Conditions for an energy difference from 2-RDM bounds: 4 electrons in 5 orbitals of carbonyl ylide with its C1–O and O–C3 bonds stretched to 1.80 Å

Carbonyl ylide (C₂H₄O, SMILES C=[O+][CH2-], with its heavy atoms numbered from the left), with its C1–O and O–C3 bonds stretched from 1.29 to 1.80 Å. We keep 4 electrons in 5 delocalized RHF/def2-SVP orbitals, named by their main parts, and freeze the other 20. Filled in the mean field: 1 = σ(C1–O–C3), 2 = p(C1) − p(C3). Empty: 3 = π*(C1–O–C3), 4 = σ*(C1–O) − σ*(O–C3), 5 = σ*(C1–O) + σ*(O–C3).

H = Σ h_pq E_pq + ½ Σ (pq|rs)(E_pq E_rs − δ_qr E_ps), where E_pq = a_p†a_q + b_p†b_q, and a and b annihilate up and down electrons. Our bounds are for this finite model, defined by these rounded integrals, with h_pq = h_qp, (pq|rs) = (qp|rs) = (rs|pq) and all others zero. All energies are in millihartree.
h11 = −1717, h22 = −1167, h33 = −1258, h44 = −1286, h55 = −1181, h15 = 59
(11|11) = 553, (11|22) = 300, (11|33) = 372, (11|44) = 437, (11|55) = 499, (22|22) = 340, (22|33) = 344, (22|44) = 333, (22|55) = 326, (33|33) = 378, (33|44) = 374, (33|55) = 386, (44|44) = 440, (44|55) = 443, (55|55) = 492
(12|12) = 10, (13|13) = 10, (14|14) = 72, (15|15) = 143, (23|23) = 162, (24|24) = 15, (25|25) = 12, (34|34) = 19, (35|35) = 16, (45|45) = 146
(11|15) = −122, (22|15) = 37, (33|15) = −10, (44|15) = −10, (55|15) = −72
(12|25) = 10, (12|34) = 12, (13|24) = 9, (13|35) = 3, (14|23) = 82, (14|45) = 85, (23|45) = 125, (24|35) = 13, (25|34) = 13

Let Δ be the energy of the lowest doublet with 3 electrons less that of the lowest singlet with 4, which is an ionization energy within these orbitals. The difference of two lower bounds only estimates Δ. A rigorous window takes each lower bound against the other state's upper bound, so its width is the sum of the two gaps. Which conditions narrow it? The variational 2-RDM (two-electron reduced density matrix) lower bound, or bootstrap, is a semidefinite program. Its unknowns are the one- and two-body moments (expectation values), and it minimizes ⟨H⟩ under conditions that the true state meets. The moments that it finds, the minimizer, need not be those of any state. They can be taken real, and averaged over spin rotations and the changes of orbitals' signs that leave H unchanged. For an open shell, averaging over rotations makes the program smaller but the bound weaker. We start with the sum rules ⟨N⟩ = 4, ⟨E_pq N⟩ = 4⟨E_pq⟩ and ⟨S²⟩ = 0 for the singlet, or ⟨N⟩ = 3, ⟨E_pq N⟩ = 3⟨E_pq⟩ and ⟨S²⟩ = ¾ for the doublet, and with ⟨O†O⟩ ≥ 0 for every O that removes two electrons (the P condition), adds two (Q) or moves one (G). At each step we try further conditions, going on to larger ones, up to a limit, if none gains much. We shortlist them by their results, and from that list keep for both states the cheapest that narrows the window at least two thirds as much as the best. Where a cost differs between the states we give the larger.

For orbital 1, say, α1 = a1†a1, β1 = b1†b1, α1′ = 1 − α1, n1 = E11, m1 = 2 − n1, q1 = n1 − 1, S1 is its spin, and z1, s1 and d1 project on zero, single and double occupation. Numbers are computed in floating point unless they are called proved. Proved bounds are rounded outwards. Unproved energies and gains can be off by 1 in their last digit, as we round them so that they add up. Working uses the printed numbers, an expectation value given without working uses the unrounded moments, and a 0 may be a small number rounded.

The upper bounds come from trial states. Their main configurations are given as the number of electrons in each orbital, with their weights rounded down.
With 4 electrons, the lowest singlet eigenvector is at −3832.312, with 22000 68.9%, 20200 27.4%, 02002 1.0%, 11110 0.95%, 10201 0.51%, 00202 0.32%.
With 3 electrons, the lowest doublet eigenvector is at −3513.532, with 21000 91.0%, 10110 5.6%, 01002 1.5%, 11001 1.2%, 01020 0.27%, 00111 0.20%.
They put Δ at 318.780.

Step 1. P, Q and G leave gaps of 12.175 and 5.341. So the difference of the two lower bounds has an error of +6.834, and the window on Δ has width 17.516.

We look at the singlet. We show a few of the moments, rounded, in units of 10⁻³. We mostly pick ones that differ a lot from the trial state's, or that a test below depends on.
moment | meaning | trial state | minimizer
d3 | π*(C1–O–C3) doubly occupied | 286 | 267
d5 | orbital 5 doubly occupied | 14 | 23
n3 | electrons in π*(C1–O–C3) | 581 | 557
n4 | electrons in orbital 4 | 22 | 56
m1m2 | holes in σ(C1–O–C3) times holes in orbital 2 | 44 | 109
S4·S5 | spin correlation of orbital 4 and orbital 5 | 0 | 6
E41E32 | electrons from σ(C1–O–C3) to orbital 4 and from orbital 2 to π*(C1–O–C3) | −106 | −185
Against the trial state, the minimizer changes the terms of H that move no electrons by +13.12. Among the others, it saves most on moving two electrons from σ(C1–O–C3) and orbital 2 to π*(C1–O–C3) and orbital 4 (−13.44), then a pair from σ(C1–O–C3) to orbital 5 (−7.89), then an electron from σ(C1–O–C3) to orbital 5 (−4.58).

To find the numbered tests, we scan thousands of simple inequalities at the minimizer, and pick a few that it breaks, favouring short ones with a large estimated gain.

(1) X = m2 − n3, or 2 less the electrons in orbital 2 and π*(C1–O–C3), takes integer values, so X² ≥ X.
⟨X⟩ = ⟨m2 − n3⟩ = 586 − 557 = 29
⟨X²⟩ = ⟨m2 + n3 + 2 z2 + 2 d3 − 2 m2n3⟩ = 586 + 557 + 2(281) + 2(267) − 2(1112) = 15
⟨½X(X − 1)⟩ = ½(15) − ½(29) = −7, which is impossible. The trial state gives 0.2.

(2) The spin of orbital 4 can couple to orbital 5 only while that holds one electron, and S4·S5 is −¾ in a singlet and ¼ in a triplet. So S4·S5 ≤ ¼ s5.
⟨¼ s5 − S4·S5⟩ = ¼(10) − 6 = −3.5, which is impossible. The trial state gives 2. Mixing in 3.5/5.5 ≈ 64% of the trial state would repair it, so alone it can close at most that much of the gap.

We look at the doublet. The unit is now 10⁻⁴.
moment | meaning | trial state | minimizer
q2 | excess electrons in orbital 2 | −589 | −982
s2 | orbital 2 singly occupied | 9411 | 9011
n4n5 | electrons in orbital 4 times electrons in orbital 5 | 20 | 425
E51² | a pair from σ(C1–O–C3) to orbital 5 | −2377 | −2678
E54² | a pair from orbital 4 to orbital 5 | 131 | 192
Against the trial state, the minimizer changes the terms of H that move no electrons by +5.48. Among the others, it saves most on moving a pair from σ(C1–O–C3) to orbital 5 (−4.29), then an electron from σ(C1–O–C3) to orbital 5 (−3.25), then a pair from σ(C1–O–C3) to orbital 4 (−3.01).

(3) An orbital that is empty or doubly occupied acts as a spin ½ (Anderson's pseudospin), which adding a pair flips. W = ¼[(n4 − 1)(n5 − 1) + (E45² + E54²)] is a product of the pseudospins of orbitals 4 and 5. It is ¼ or −¾ if neither is singly occupied, and otherwise 0. So W ≤ ¼(1 − s4).
⟨¼(1 − s4) − W⟩ = ⟨¼ n5 + ½ d4 − ¼ n4n5 − ½ E54²⟩ = ¼(556) + ½(67) − ¼(425) − ½(192) = −29.75, which is impossible. The trial state gives 56. So alone it can close at most 29.75/85.75 ≈ 35% of the gap.

Erdahl's T1 condition is ⟨O†O + OO†⟩ ≥ 0 for any sum O of products of three annihilators. The three-body terms cancel. T2 is like T1, but for products of a creator followed by two annihilators. Braces limit O to some orbitals. Three sets in braces give the orbitals for each of O's three factors. Doublet or quartet limits O to that spin. We can ask that a few orbitals have a positive reduced density matrix, with only the electron numbers and spins that the other orbitals can complete. Its higher moments are new unknowns, shared with any other condition on those orbitals.
A condition's cost is its number of Lagrange multipliers: one for an equation or inequality, and r(r + 1)/2 for each spin block with r rows, which makes 1000 for P, Q and G. Its gain is the rise in the bound when we add it and solve again.
To search for good orbitals for a type of condition, we estimate the gains of many choices for one state, solve with up to three of the most promising, and list the best for that state. Other candidates may just take the orbitals of a numbered test. In all we solve with 25 conditions, and list 12. From a long list like this one we also drop some at random, but never the best of all for that state.
condition | cost | singlet's gain | doublet's gain | error | width
(2) alone | 1 | 0.200 | 0.398 | +7.032 | 16.918
(1) alone | 1 | 0.283 | 0.000 | +6.551 | 17.233
(3) alone | 1 | 0.000 | 0.159 | +6.993 | 17.357
density matrix of {4,5} | 15 | 0.260 | 0.406 | +6.980 | 16.850
density matrix of {2,3} | 15 | 0.283 | 0.000 | +6.551 | 17.233
(2) for every choice of orbitals | 20 | 0.217 | 0.406 | +7.023 | 16.893
(3) for every choice of orbitals | 20 | 0.000 | 0.159 | +6.993 | 17.357
doublet T2 on {1,5}†{3}{1,2} | 36 | 0.405 | 0.000 | +6.429 | 17.111
density matrix of {1,4,5} | 91 | 2.259 | 2.985 | +7.560 | 12.272
T1 on {1,3,4,5} | 220 | 1.514 | 1.397 | +6.717 | 14.605
quartet T2 on {1,3,4,5}†{2,4,5}{3,4,5} | 300 | 2.806 | 0.000 | +4.028 | 14.710
quartet T2 on {2,3,4,5} | 300 | 2.172 | 0.000 | +4.662 | 15.344
We keep the density matrix of {1,4,5}, and the gaps become 9.916 and 2.356. The window is narrower, but the two errors cancel less well than before.

Step 2. The singlet has the larger gap.
moment | meaning | trial state | minimizer
n4 | electrons in orbital 4 | 216 | 424
m1m2 | holes in σ(C1–O–C3) times holes in orbital 2 | 445 | 926
S1·S3 | spin correlation of σ(C1–O–C3) and π*(C1–O–C3) | 11 | 74
E32E45 | electrons from orbital 2 to π*(C1–O–C3) and from orbital 5 to orbital 4 | −52 | −323
E41E32 | electrons from σ(C1–O–C3) to orbital 4 and from orbital 2 to π*(C1–O–C3) | −1057 | −1569

The negative eigenvalues of the whole T1 matrix, over spin orbitals, add up to −996 in those units, with most weight on products of the orbitals 135 (16%), 123 (10%), 223 (9%) and 125 (9%). Those of T2 add up to −7975, led by 2†15 (5%), 1†12 (5%), 2†13 (5%) and 1†13 (5%).

(4) W = S3·S4 − 2 S1·S3 vanishes unless π*(C1–O–C3) has an unpaired electron. If only orbital 4 has one too, W ≥ −¾, and if only 1 has, W ≥ −½. If both have, W is −¼ in the quartet and ¼ ± ½√7 in the doublets. So, rounding down, W ≥ −(9/8) s3.
⟨(9/8) s3 + S3·S4 − 2 S1·S3⟩ = (9/8)(133) + (−95) − 2(74) ≈ −93, which is impossible. The trial state gives 19.9. So alone it can close at most 93/112.9 ≈ 82% of the gap.

(5) This tests the amplitude for moving a pair from orbital 2 to π*(C1–O–C3) with the T2 operators u = b3†a3a4, v = b3†a2a5 and w = b2†a3a5, writing (u,v) for ⟨u†v + vu†⟩.
(u,u) = ⟨α3β3′α4 + α3′β3α4′⟩ = ⟨β3 − α3β3 + α3α4 − β3α4⟩ = 2861 − 2795 + 67 − 130 = 3
(v,v) = ⟨α2β3′α5 + α2′β3α5′⟩ = ⟨α5 + α2′β3 − α2′α5 − β3α5⟩ = 247 + 2821 − 143 − 130 = 2795
(w,w) = ⟨β2′α3α5 + β2α3′α5′⟩ = ⟨1 − β2′ − α3 − α5 + β2′α3 + β2′α5 + α3α5⟩ = 10000 − 2920 − 2861 − 247 + 2821 + 140 + 114 = 7047
(u,v) = ⟨a3†a4†a5a2⟩ = −83
(u,w) = ⟨−a5†b3†b2a4⟩ = 41
(v,w) = ⟨−a3†b3†b2a2⟩ = 4420
For O = 5u + 3v − 2w, (O,O) = 25(3) + 9(2795) + 4(7047) + 30(−83) − 20(41) − 12(4420) = −2932, which is impossible. The trial state gives 774.

We solve with 19 conditions, and list 10.
condition | cost | singlet's gain | doublet's gain | error | width
(4) alone | 1 | 0.120 | 0.000 | +7.440 | 12.152
(5) with any coefficients | 6 | 1.752 | 0.000 | +5.808 | 10.520
T1 on {1,2,3} | 37 | 0.077 | 0.000 | +7.483 | 12.195
quartet T2 on {1,2,5} | 45 | 0.533 | 0.043 | +7.070 | 11.696
(4) for every choice of orbitals | 60 | 0.120 | 0.000 | +7.440 | 12.152
doublet T2 on {2,3}†{1,5}{1,4,5} | 136 | 1.574 | 0.327 | +6.313 | 10.371
T1 on {2,3,4,5} | 220 | 0.840 | 0.000 | +6.720 | 11.432
density matrices of {1,2,5}, {1,3,4} and {1,3,5} | 273 | 1.264 | 1.304 | +7.600 | 9.704
quartet T2 on {1,2,3,5}†{2,4,5}{3,4,5} | 300 | 3.416 | 0.040 | +4.184 | 8.816
T1 on {4,5}{1,2,3}{2,3,5} | 370 | 2.314 | 0.000 | +5.246 | 9.958
We keep the density matrices of {1,2,5}, {1,3,4} and {1,3,5}, and the gaps become 8.652 and 1.052.

Step 3. The singlet has the larger gap.
moment | meaning | trial state | minimizer
m1 | holes in σ(C1–O–C3) | 557 | 765
n4 | electrons in orbital 4 | 216 | 421
m2n4 | holes in orbital 2 times electrons in orbital 4 | 215 | 546
E32E45 | electrons from orbital 2 to π*(C1–O–C3) and from orbital 5 to orbital 4 | −52 | −370
E41E32 | electrons from σ(C1–O–C3) to orbital 4 and from orbital 2 to π*(C1–O–C3) | −1057 | −1558

(6) This tests the amplitude for moving a pair from orbital 2 to π*(C1–O–C3) with the T1 operators u = b2a3a4, v = a2b2a5 and w = a3b3a5.
(u,u) = ⟨β2α3α4 + β2′α3′α4′⟩ = ⟨β2′ − β2′α3 − β2′α4 + α3α4⟩ = 2940 − 2842 − 141 + 71 = 28
(v,v) = ⟨α2β2α5 + α2′β2′α5′⟩ = ⟨α5 + α2′β2′ − α2′α5 − β2′α5⟩ = 235 + 2897 − 106 − 104 = 2922
(w,w) = ⟨α3β3α5 + α3′β3′α5′⟩ = ⟨1 − α3 − β3 − α5 + α3β3 + α3α5 + β3α5⟩ = 10000 − 2878 − 2878 − 235 + 2788 + 89 + 93 = 6979
(u,v) = ⟨−a3†a4†a5a2⟩ = 95
(u,w) = ⟨−a5†b3†b2a4⟩ = 26
(v,w) = ⟨a3†b3†b2a2⟩ = −4418
For O = 5u − 3v − 2w, (O,O) = 25(28) + 9(2922) + 4(6979) − 30(95) − 20(26) + 12(−4418) = −1472, which is impossible. The trial state gives 535.

(7) This tests the amplitude for moving an electron from σ(C1–O–C3) to orbital 5 with the T2 operators u = b5†a2a5, v = b5†a3a4 and w = b1†a2a5.
(u,u) = ⟨α2α5β5′ + α2′α5′β5⟩ = ⟨α5 − α2′α5 + α2′β5 − α5β5⟩ = 235 − 106 + 104 − 175 = 58
(v,v) = ⟨α3α4β5′ + α3′α4′β5⟩ = ⟨β5 + α3α4 − α3β5 − α4β5⟩ = 235 + 71 − 93 − 13 = 200
(w,w) = ⟨β1′α2α5 + β1α2′α5′⟩ = ⟨α2′ − β1′α2′ + β1′α5 − α2′α5⟩ = 2940 − 189 + 177 − 106 = 2822
(u,v) = ⟨a3†a4†a5a2⟩ = −95
(u,w) = ⟨b5†b1α2′ − b5†b1α5⟩ = 323 − (−73) = 396
(v,w) = 0
For O = 8u + 3v − w, (O,O) = 64(58) + 9(200) + 2822 + 48(−95) − 16(396) − 6(0) = −2562, which is impossible. The trial state gives 1373.

We solve with 14 conditions, and list 8.
condition | cost | singlet's gain | doublet's gain | error | width
(7) with any coefficients | 6 | 1.149 | 0.000 | +6.451 | 8.555
T1 on {1,2,3} | 37 | 0.000 | 0.000 | +7.600 | 9.704
T1 on {2,3}{2,3}{4,5} | 39 | 0.760 | 0.000 | +6.840 | 8.944
(6) for every choice of orbitals | 120 | 0.632 | 0.000 | +6.968 | 9.072
T2 on {1,5}†{2,3}{4,5} | 172 | 1.174 | 0.000 | +6.426 | 8.530
density matrices of {1,2,3}, {1,2,4} and {2,3,4} | 273 | 0.290 | 0.239 | +7.549 | 9.175
quartet T2 on {2,3,4,5} | 300 | 2.605 | 0.000 | +4.995 | 7.099
T1 on {1,2,3}{1,2,3}{2,3,4,5} | 379 | 1.709 | 0.000 | +5.891 | 7.995
We keep quartet T2 on {2,3,4,5}, and the gaps become 6.047 and 1.052.

Step 4. The singlet has the larger gap.
moment | meaning | trial state | minimizer
d5 | orbital 5 doubly occupied | 136 | 162
n4 | electrons in orbital 4 | 216 | 436
S1·S4 | spin correlation of σ(C1–O–C3) and orbital 4 | −13 | −83
E32E45 | electrons from orbital 2 to π*(C1–O–C3) and from orbital 5 to orbital 4 | −52 | −258
E41E32 | electrons from σ(C1–O–C3) to orbital 4 and from orbital 2 to π*(C1–O–C3) | −1057 | −1628

(8) This tests the amplitude for moving an electron from σ(C1–O–C3) to orbital 5 with the T2 operators u = b5†a3a5, v = b4†a2a5 and w = b5†a1a3.
(u,u) = ⟨α3α5β5′ + α3′α5′β5⟩ = ⟨β5 + α3α5 − α3β5 − α5β5⟩ = 216 + 77 − 84 − 162 = 47
(v,v) = ⟨α2β4′α5 + α2′β4α5′⟩ = ⟨α5 + α2′β4 − α2′α5 − β4α5⟩ = 216 + 132 − 99 − 14 = 235
(w,w) = ⟨α1α3β5′ + α1′α3′β5⟩ = ⟨α3 − α1′α3 + α1′β5 − α3β5⟩ = 2813 − 132 + 164 − 84 = 2761
(u,v) = ⟨−a3†b4†b5a2⟩ = 72
(u,w) = ⟨−a5†a1α3 + a5†a1β5⟩ = −273 + (−66) = −339
(v,w) = 0
For O = 8u − 2v + w, (O,O) = 64(47) + 4(235) + 2761 − 32(72) + 16(−339) − 4(0) = −1019, which is impossible. The trial state gives 554.

We solve with 11 conditions, and list 7.
condition | cost | singlet's gain | doublet's gain | error | width
(8) with any coefficients | 6 | 0.345 | 0.000 | +4.650 | 6.754
T1 on {2,3}{3,4}{1,2,3} | 101 | 0.159 | 0.000 | +4.836 | 6.940
doublet T2 on {2,3}†{1,4}{1,5} | 105 | 0.456 | 0.054 | +4.593 | 6.589
density matrices of {1,2,3}, {1,2,4} and {2,3,4} | 273 | 0.106 | 0.239 | +5.128 | 6.754
quartet T2 on {1,2,3,4} | 300 | 0.625 | 0.000 | +4.370 | 6.474
T2 on {1,4,5}†{2,3}{1,4,5} | 837 | 2.089 | 0.144 | +3.050 | 4.866
all of T1 | 875 | 0.993 | 0.000 | +4.002 | 6.106
We keep T2 on {1,4,5}†{2,3}{1,4,5}, and the gaps become 3.958 and 0.908.

Step 5. The singlet has the larger gap.
moment | meaning | trial state | minimizer
n3 | electrons in π*(C1–O–C3) | 5809 | 5539
n4 | electrons in orbital 4 | 216 | 350
m1n4 | holes in σ(C1–O–C3) times electrons in orbital 4 | 330 | 479
m2n3 | holes in orbital 2 times electrons in π*(C1–O–C3) | 11519 | 10977
E41E32 | electrons from σ(C1–O–C3) to orbital 4 and from orbital 2 to π*(C1–O–C3) | −1057 | −1650

(9) This tests the amplitude for moving a pair from σ(C1–O–C3) to orbital 5 with the T1 operators u = a1b1a4, v = a1b2a3 and w = a4a5b5.
(u,u) = ⟨α1β1α4 + α1′β1′α4′⟩ = ⟨α4 + α1′β1′ − α1′α4 − β1′α4⟩ = 175 + 225 − 140 − 99 = 161
(v,v) = ⟨α1β2α3 + α1′β2′α3′⟩ = ⟨α3 + α1′β2′ − α1′α3 − β2′α3⟩ = 2769 + 177 − 131 − 2727 = 88
(w,w) = ⟨α4α5β5 + α4′α5′β5′⟩ = ⟨1 − α4 − α5 − β5 + α4α5 + α4β5 + α5β5⟩ = 10000 − 175 − 215 − 215 + 7 + 15 + 157 = 9574
(u,v) = ⟨a4†b1†b2a3⟩ = −52
(u,w) = ⟨a5†b5†b1a1⟩ = −1199
(v,w) = 0
For O = 8u + 4v + w, (O,O) = 64(161) + 16(88) + 9574 + 64(−52) + 16(−1199) + 8(0) = −1226, which is impossible. The trial state gives 696. So alone it can close at most 1226/1922 ≈ 64% of the gap.

(10) This tests the amplitude for moving two electrons from orbital 2 and π*(C1–O–C3) to σ(C1–O–C3) and orbital 4 with the T2 operators u = b4†a2a3, v = b3†a1a3 and w = b4†a1a4.
(u,u) = ⟨α2α3β4′ + α2′α3′β4⟩ = ⟨α3 − α2′α3 + α2′β4 − α3β4⟩ = 2769 − 2761 + 111 − 105 = 14
(v,v) = ⟨α1α3β3′ + α1′α3′β3⟩ = ⟨α3 − α1′α3 + α1′β3 − α3β3⟩ = 2769 − 131 + 143 − 2703 = 78
(w,w) = ⟨α1α4β4′ + α1′α4′β4⟩ = ⟨α4 − α1′α4 + α1′β4 − α4β4⟩ = 175 − 140 + 99 − 91 = 43
(u,v) = ⟨−a1†b4†b3a2⟩ = 52
(u,w) = ⟨a1†a4†a3a2⟩ = −16
(v,w) = ⟨−a3†b4†b3a4⟩ = −46
For O = 3u − 2v − w, (O,O) = 9(14) + 4(78) + 43 − 12(52) − 6(−16) + 4(−46) = −231, which is impossible. The trial state gives 42.

T2′ extends T2 by letting each of its two squares add its own single annihilators, on any of the same orbitals, to O.
We solve with 23 conditions, and list 10.
condition | cost | singlet's gain | doublet's gain | error | width
(9) alone | 1 | 0.059 | 0.000 | +2.991 | 4.807
(10) with any coefficients | 6 | 0.074 | 0.000 | +2.976 | 4.792
T1 on {1,5}{3,4}{1,2,5} | 157 | 0.177 | 0.000 | +2.873 | 4.689
quartet T2 on {1,2,3,4} | 300 | 0.136 | 0.000 | +2.914 | 4.730
quartet T2 on {1,2,3}†{1,3,4,5}{2,3,4,5} | 465 | 0.354 | 0.000 | +2.696 | 4.512
density matrix of {1,2,3,4} | 475 | 0.535 | 0.513 | +3.028 | 3.818
all of T1 | 875 | 0.293 | 0.002 | +2.759 | 4.571
doublet T2 on {1,2,3,4}†{1,3,4}{2,3,5} | 2346 | 0.692 | 0.000 | +2.358 | 4.174
T2′ on {1,2,3,4} | 2928 | 0.163 | 0.045 | +2.932 | 4.658
doublet T2 on {1,2,3,4,5}†{2,3,5}{1,2,3,4,5} | 5565 | 2.218 | 0.622 | +1.454 | 2.026
We keep doublet T2 on {1,2,3,4,5}†{2,3,5}{1,2,3,4,5}, and the gaps become 1.740 and 0.286.

For comparison, P, Q and G would leave 6.713 and 3.754 with all of T1 at a cost of 875, or 0.492 and 0.011 with all of T2′ at a cost of 10455.

For the member of the multiplet with Sz = S, which S₊ annihilates, instead of the average over rotations, P, Q and G alone would cost 2795 and leave an energy gap of 2.177 for the doublet.

For the conditions that we kept, the Lagrange multipliers write H as a constant plus terms with nonnegative expectation values (a sum-of-squares certificate, too long to print). Rounding them and the trial states, checking in exact arithmetic and rounding the result outwards proves −3834.053 ≤ E(singlet) ≤ −3832.312 and −3513.818 ≤ E(doublet) ≤ −3513.531.
So 318.494 ≤ Δ ≤ 320.522.